A one-dimensional mixture of three Bose gases and one Fermi gas with contact repulsion

Spinless particles fill an infinite line, with ħ = 1, total density 1 and pair potentials λc δ(x − x′). We bound the ground-state energy per particle, E, at λ = 0.05, 0.2, 0.5 and 2.

Species | Density | Mass | c with A | c with B | c with C | c with D
A (boson) | 0.2 | 1 | 4 | 1 | 1 | 3
B (boson) | 0.6 | 1 | 1 | 3 | 2 | 1
C (boson) | 0.1 | 1 | 1 | 2 | 8 | 4
D (fermion) | 0.1 | 1 | 3 | 1 | 4 | –

Bounds on E and e(γ) are rounded outwards (lower ones down, upper ones up). Gaps come from the printed numbers.

A Lieb–Liniger gas of density n, inverse mass μ and coupling g has the energy density μn³e(γ)/2, with γ = g/(μn). Here e rises from γ at weak coupling to π²/3, and is enclosed from its integral equation, at the unrounded γ. The lowest state of any symmetry is bosonic, so this is a lower bound for any set of species that share μ and g. Split H into such pieces, where the μ's of those that hold a species add to at most its 1/mass, and the g's of those that hold a pair to at most its λc. The pieces' energies add to a lower bound. Like fermions never meet, so their coupling counts as ∞.

λ | Piece | n | μ | g | γ | e(γ) ≥ | Energy
0.05 | ABCD | 1 | 0.33 | 0.05 | 0.152 | 0.1279 | 0.02110
0.05 | AD | 0.3 | 0.33 | 0.1 | 1.01 | 0.6440 | 0.00287
0.05 | BC | 0.7 | 0.32 | 0.05 | 0.223 | 0.1816 | 0.00997
0.05 | CD | 0.2 | 0.23 | 0.15 | 3.26 | 1.418 | 0.00130
0.05 | A | 0.2 | 0.34 | 0.05 | 0.735 | 0.5022 | 0.00068
0.05 | B | 0.6 | 0.35 | 0.05 | 0.238 | 0.1924 | 0.00727
0.05 | C | 0.1 | 0.12 | 0.15 | 12.5 | 2.461 | 0.00015
0.05 | D | 0.1 | 0.11 | ∞ | ∞ | 3.289 | 0.00018
So E ≥ 0.0435.
0.2 | ABCD | 1 | 0.39 | 0.2 | 0.513 | 0.3738 | 0.07289
0.2 | AD | 0.3 | 0.38 | 0.4 | 3.51 | 1.477 | 0.00758
0.2 | BC | 0.7 | 0.33 | 0.2 | 0.866 | 0.5716 | 0.03235
0.2 | CD | 0.2 | 0.23 | 0.6 | 13.0 | 2.487 | 0.00229
0.2 | A | 0.2 | 0.23 | 0.2 | 4.35 | 1.653 | 0.00152
0.2 | B | 0.6 | 0.28 | 0.2 | 1.19 | 0.7290 | 0.02204
0.2 | C | 0.1 | 0.05 | 0.6 | 120 | 3.182 | 0.00008
So E ≥ 0.1387.
0.5 | ABCD | 1 | 0.43 | 0.5 | 1.16 | 0.7163 | 0.1540
0.5 | AD | 0.3 | 0.43 | 1 | 7.75 | 2.122 | 0.0123
0.5 | BC | 0.7 | 0.32 | 0.5 | 2.23 | 1.128 | 0.0619
0.5 | CD | 0.2 | 0.14 | 1.5 | 53.6 | 3.057 | 0.0017
0.5 | A | 0.2 | 0.14 | 0.5 | 17.9 | 2.667 | 0.0015
0.5 | B | 0.6 | 0.25 | 0.5 | 3.33 | 1.435 | 0.0387
0.5 | C | 0.1 | 0.11 | 1.5 | 136 | 3.195 | 0.0002
So E ≥ 0.270.
2 | ABCD | 1 | 0.61 | 2 | 3.28 | 1.422 | 0.4337
2 | AD | 0.3 | 0.389 | 4 | 34.3 | 2.938 | 0.0154
2 | BC | 0.7 | 0.28 | 2 | 10.2 | 2.324 | 0.1116
2 | A | 0.2 | 0.001 | 2 | 10000 | 3.288 | 0.00001
2 | B | 0.6 | 0.11 | 2 | 30.3 | 2.896 | 0.0344
2 | C | 0.1 | 0.11 | 12 | 1090 | 3.277 | 0.0002
2 | D | 0.1 | 0.001 | ∞ | ∞ | 3.289 | 2×10⁻⁶
So E ≥ 0.595. Unused coupling: CD 6.

From above, a group of species shares one Lieb–Liniger wavefunction, with μ averaged over its particles and g over its pairs. Groups that overlap are independent, and add the mean field λc n n′ for each two of their species. Separate domains divide the line; n is then the density inside one, and its energy is weighted by its share.

λ | Group | Domain (share) | n | μ | g | γ | e(γ) ≤ | Energy
0.05 | A | 1 (1) | 0.2 | 1 | 0.2 | 1.00 | 0.6393 | 0.00256
0.05 | B | 1 (1) | 0.6 | 1 | 0.15 | 0.250 | 0.2010 | 0.02171
0.05 | C | 1 (1) | 0.1 | 1 | 0.4 | 4.00 | 1.585 | 0.00079
0.05 | D | 1 (1) | 0.1 | 1 | ∞ | ∞ | 3.290 | 0.00165
Mean field adds 0.02100, so E ≤ 0.0478.
0.2 | A | 1 (1) | 0.2 | 1 | 0.8 | 4.00 | 1.585 | 0.00634
0.2 | BC | 1 (1) | 0.7 | 1 | 4/7 | 0.816 | 0.5458 | 0.09360
0.2 | D | 1 (1) | 0.1 | 1 | ∞ | ∞ | 3.290 | 0.00165
Mean field adds 0.06000, so E ≤ 0.1616.
0.5 | A | 1 (1) | 0.2 | 1 | 2 | 10.0 | 2.311 | 0.0092
0.5 | B | 1 (1) | 0.6 | 1 | 1.5 | 2.50 | 1.212 | 0.1309
0.5 | CD | 1 (1) | 0.2 | 1 | ∞ | ∞ | 3.290 | 0.0132
Mean field adds 0.1900, so E ≤ 0.344.
2 | AD | 1 (0.87) | 10/29 | 1 | ∞ | ∞ | 3.290 | 0.0587
2 | B | 1 (0.87) | 20/29 | 1 | 6 | 8.70 | 2.210 | 0.3153
2 | C | 2 (0.13) | 10/13 | 1 | 16 | 20.8 | 2.743 | 0.0812
Mean field adds 0.4138, so E ≤ 0.869.

Method | λ = 0.05 | λ = 0.2 | λ = 0.5 | λ = 2
E ≥, pieces of one species (0.03 s per λ) | 0.0266 | 0.0783 | 0.143 | 0.264
E ≥, pieces of up to two species (0.09 s) | 0.0398 | 0.1238 | 0.234 | 0.462
E ≥, pieces of up to three species (0.2 s) | 0.0432 | 0.1368 | 0.263 | 0.557
E ≥, pieces of up to four species (0.2 s) | 0.0435 | 0.1387 | 0.270 | 0.595
E ≤, all independent | 0.0478 | 0.1624 | 0.354 | 1.105
E ≤, one group | 1.6450 | 1.6450 | 1.645 | 1.645
E ≤, all apart | 0.1074 | 0.2957 | 0.541 | 1.063
E ≤, best grouping | 0.0478 | 0.1616 | 0.344 | 0.869
best gap/upper bound | 9.0% | 14% | 22% | 32%